Frustrating spins 1/2 on a triangle of triangles

All 9 sites have spin s = 1/2. H = Σ J Sᵢ·Sⱼ over 12 bonds:
J = 3 on 1–2, 1–3, 4–5, 4–6, 7–8, 7–9
J = 1 on 1–9, 3–4, 6–7
J = x on 2–3, 5–6, 8–9
As x rises from 0, bound the first point x* at which the ground state's total spin changes.

Bounds are rounded outwards (lower ones down, upper ones up), and the intercepts and slopes of the states' lines are rounded up. Percentages come from the printed bounds.

Write H = A + xB. For x ≤ 0, Lieb–Mattis applies to the sublattices {1,4,7} and {2,3,5,6,8,9}, of spins 3×1/2 = 3/2 and 6×1/2 = 3, so S = 3/2. Let E be the lowest energy with S = 3/2, and F that of the other 4 sectors. Certified diagonalization (<0.1 s) gives, at x = 0:
S | multiplets | energy ≥ | slope ⟨B⟩ ≤
1/2 | 42 | −8.911 | 0.742
3/2 | 48 | −9.298 | 0.745
5/2 | 27 | −4.944 | 0.731
7/2 | 8 | −0.053 | 0.736
9/2 | 1 | 5.249 | 0.751

Split B into solvable pieces:
  S₂·S₃ ≥ −(1/2)×(1/2 + 1) = −0.75; likewise S₅·S₆ and S₈·S₉
So B ≥ −3×0.75 = −2.25. By Weyl, F ≥ −8.911 − 2.25x while E's state at x = 0 gives E ≤ −9.297 + 0.745x, so x* ≥ 0.386/2.995 ≥ 0.128.

E and F are concave, so they lie above their chords and below their states' lines ⟨A⟩ + x⟨B⟩. The spin holds while one of E's lines is under F's chords, and has changed once one of F's lines is under E's chords. A coarse scan first finds the spin changed at x = 3, so start there.
x = 3: E ≥ −7.101 with line −5.428 − 0.557x, and F ≥ −7.851 (S = 1/2) with line −4.619 − 1.077x.
  −9.297 + 0.745x minus F's chord is −0.386 at 0 and 0.789 at 3, so x* ≥ 3×0.386/1.175 ≥ 0.98.
  −4.619 − 1.077x minus E's chord is 4.679 at 0 and −0.749 at 3, so x* ≤ 3×4.679/5.428 ≤ 2.59.
x = 2: E ≥ −7.816 with line −9.286 + 0.736x, and F ≥ −7.497 (S = 1/2) with line −8.459 + 0.482x.
  [0, 2] is safe: at worst, at 2, −7.814 < −7.497.
  −9.286 + 0.736x minus F's chord is −0.317 at 2 and 0.773 at 3, so x* ≥ 2 + 1×0.317/1.09 ≥ 2.29.
x = 2.5: E ≥ −7.45 with line −9.265 + 0.727x, and F ≥ −7.496 (S = 1/2) with line −6.489 − 0.402x.
  −9.265 + 0.727x minus F's chord is −0.314 at 2 and 0.0485 at 2.5, so x* ≥ 2 + 0.5×0.314/0.3625 ≥ 2.433.
  −6.489 − 0.402x minus E's chord is 0.523 at 2 and −0.044 at 2.5, so x* ≤ 2 + 0.5×0.523/0.567 ≤ 2.462.
x = 2.45: E ≥ −7.4859 with line −9.2688 + 0.7278x, and F ≥ −7.4765 (S = 1/2) with line −6.6258 − 0.3471x.
  [2, 2.45] is safe: at worst, at 2.45, −7.485 < −7.477.
  −9.2688 + 0.7278x minus F's chord is −0.00919 at 2.45 and 0.0467 at 2.5, so x* ≥ 2.45 + 0.05×0.00919/0.05589 ≥ 2.4582.
  −6.6258 − 0.3471x minus E's chord is 0.009705 at 2.45 and −0.04355 at 2.5, so x* ≤ 2.45 + 0.05×0.009705/0.053255 ≤ 2.4592.

So 2.4582 ≤ x* ≤ 2.4592. The width is 0.041% of the lower end, and Weyl's bound reached 5.2% of that end. Classical spins start to cant near 1.50. Further diagonalization finds a ground state with S = 1/2 at x = 2.47, 3, 5 and 10.